The hyperfine ground state of a quantum dot with 160 nuclei

A spin 1/2, S₁, has H = Σ A S₁·I (model values, MHz) with 4 × ²⁷Al (I = 5/2, A = 30), 4 × ⁷⁵As (I = 3/2, A = 20), 4 × ²⁷Al (I = 5/2, A = 15), 24 × ⁷¹Ga (I = 3/2, A = 10), 24 × ¹¹⁵In (I = 9/2, A = 3) and 100 × ¹¹⁵In (I = 9/2, A = 2). Bound the lowest energy E₀.

Bounds are rounded outwards (lower ones down, upper ones up), term by term in the sums for δ and for the coupled state. Errors come from the printed bounds.

E₀ is at least the sum of the minima of H's parts, and for spins a ≤ b a dot product lies between −a(b+1) and ab. Nucleus by nucleus, E₀ ≥ −4×30×(1/2)×(5/2 + 1) − 4×20×(1/2)×(3/2 + 1) − 4×15×(1/2)×(5/2 + 1) − 24×10×(1/2)×(3/2 + 1) − 24×3×(1/2)×(9/2 + 1) − 100×2×(1/2)×(9/2 + 1) = −1463.

Call the groups' total spins S₂ to S₇. A star of bonds has no sign problem, so by Perron–Frobenius the ground state has each at its largest size, K = 4×5/2 = 10 for S₂, 4×3/2 = 6 for S₃, 4×5/2 = 10 for S₄, 24×3/2 = 36 for S₅, 24×9/2 = 108 for S₆ and 100×9/2 = 450 for S₇. Lieb–Mattis gives its total spin, S = |10 + 6 + 10 + 36 + 108 + 450 − 1/2| = 1239/2. The collinear state gives E₀ ≤ −(1/2)×(30×10 + 20×6 + 15×10 + 10×36 + 3×108 + 2×450) = −1077, and group by group E₀ ≥ −30×(1/2)×(10 + 1) − 20×(1/2)×(6 + 1) − 15×(1/2)×(10 + 1) − 10×(1/2)×(36 + 1) − 3×(1/2)×(108 + 1) − 2×(1/2)×(450 + 1) = −1117.

Slice the couplings into nested layers, each with one coupling to a sum of spins S(…):
  10 S₁·S₂ ≥ −10×(1/2)×(10 + 1) = −55
  5 S₁·S(2,3) ≥ −5×(1/2)×(16 + 1) = −42.5
  5 S₁·S(2,3,4) ≥ −5×(1/2)×(26 + 1) = −67.5
  7 S₁·S(2,3,4,5) ≥ −7×(1/2)×(62 + 1) = −220.5
  S₁·S(2…6) ≥ −1×(1/2)×(170 + 1) = −85.5
  2 S₁·S(2…7) ≥ −2×(1/2)×(620 + 1) = −621
So E₀ ≥ −1092.

For spin 1/2 and A > 0 the ground state has every group up and the central spin down, mixed with single flip-flops. Its energy is −ΣAK/2 − δ, where the secular equation reads δ = Σ A²K/(2ΣAK + 2δ − A). Here 2ΣAK = 4308 and A²K = 30²×10 = 9000, 20²×6 = 2400, 15²×10 = 2250, 10²×36 = 3600, 3²×108 = 972, 2²×450 = 1800. The right side falls with δ, so upper and lower bounds alternate, starting from half the largest A:
  δ ≤ 15 gives δ ≥ 9000/4308 + 2400/4318 + 2250/4323 + 3600/4328 + 972/4335 + 1800/4336 ≥ 2.089 + 0.555 + 0.52 + 0.831 + 0.224 + 0.415 = 4.634
  δ ≥ 4.634 gives δ ≤ 9000/4287.268 + 2400/4297.268 + 2250/4302.268 + 3600/4307.268 + 972/4314.268 + 1800/4315.268 ≤ 2.1 + 0.559 + 0.523 + 0.836 + 0.226 + 0.418 = 4.662
So E₀ ≥ −(4308/4 + 4.662) = −1081.662, and E₀ ≤ −1081.634.

From above, couple spins of sizes a and b to c (a ⊗ b → c), step by step. In a coupled state Sᵢ acts as gᵢS(X) (projection theorem), with g = 1 at first. Joining X to Y adds the energy G times the product S(X)·S(Y), where G = Σ A gᵢgⱼ over the bonds between them:
  Align S(2…7) to 620: g = 3/310 for spin 6, 1/62 for spin 10, 9/155 for spin 36, 27/155 for spin 108 and 45/62 for spin 450.
  S₁ with S(2…7), 1/2 ⊗ 620 → 1239/2: product (384399.75 − 0.75 − 385020)/2 = −310.5, G = 30×(1/62) + 20×(3/310) + 15×(1/62) + 10×(9/155) + 3×(27/155) + 2×(45/62) = 1077/310, energy < −1078.7.
So E₀ ≤ −1078.7, with S = 1239/2.

Diagonalizing 7 states certifies −1081.6589 ≤ E₀ ≤ −1081.6588 MHz. Measured from the upper end, and relative to the 4.6588 that it gains below the collinear state, the errors are 8185% for nuclei, 759% for groups, 222% for layers, 0.069% for δ's lower bound on E₀ and 64% for the coupled state. At total Sᶻ = 1239/2, ⟨Sᶻ⟩ ≈ −0.498 for S₁, 9.999 for S₂, 6.000 for S₃, 10.000 for S₄, 36.000 for S₅, 108.000 for S₆ and 450.000 for S₇, which add up to it apart from rounding.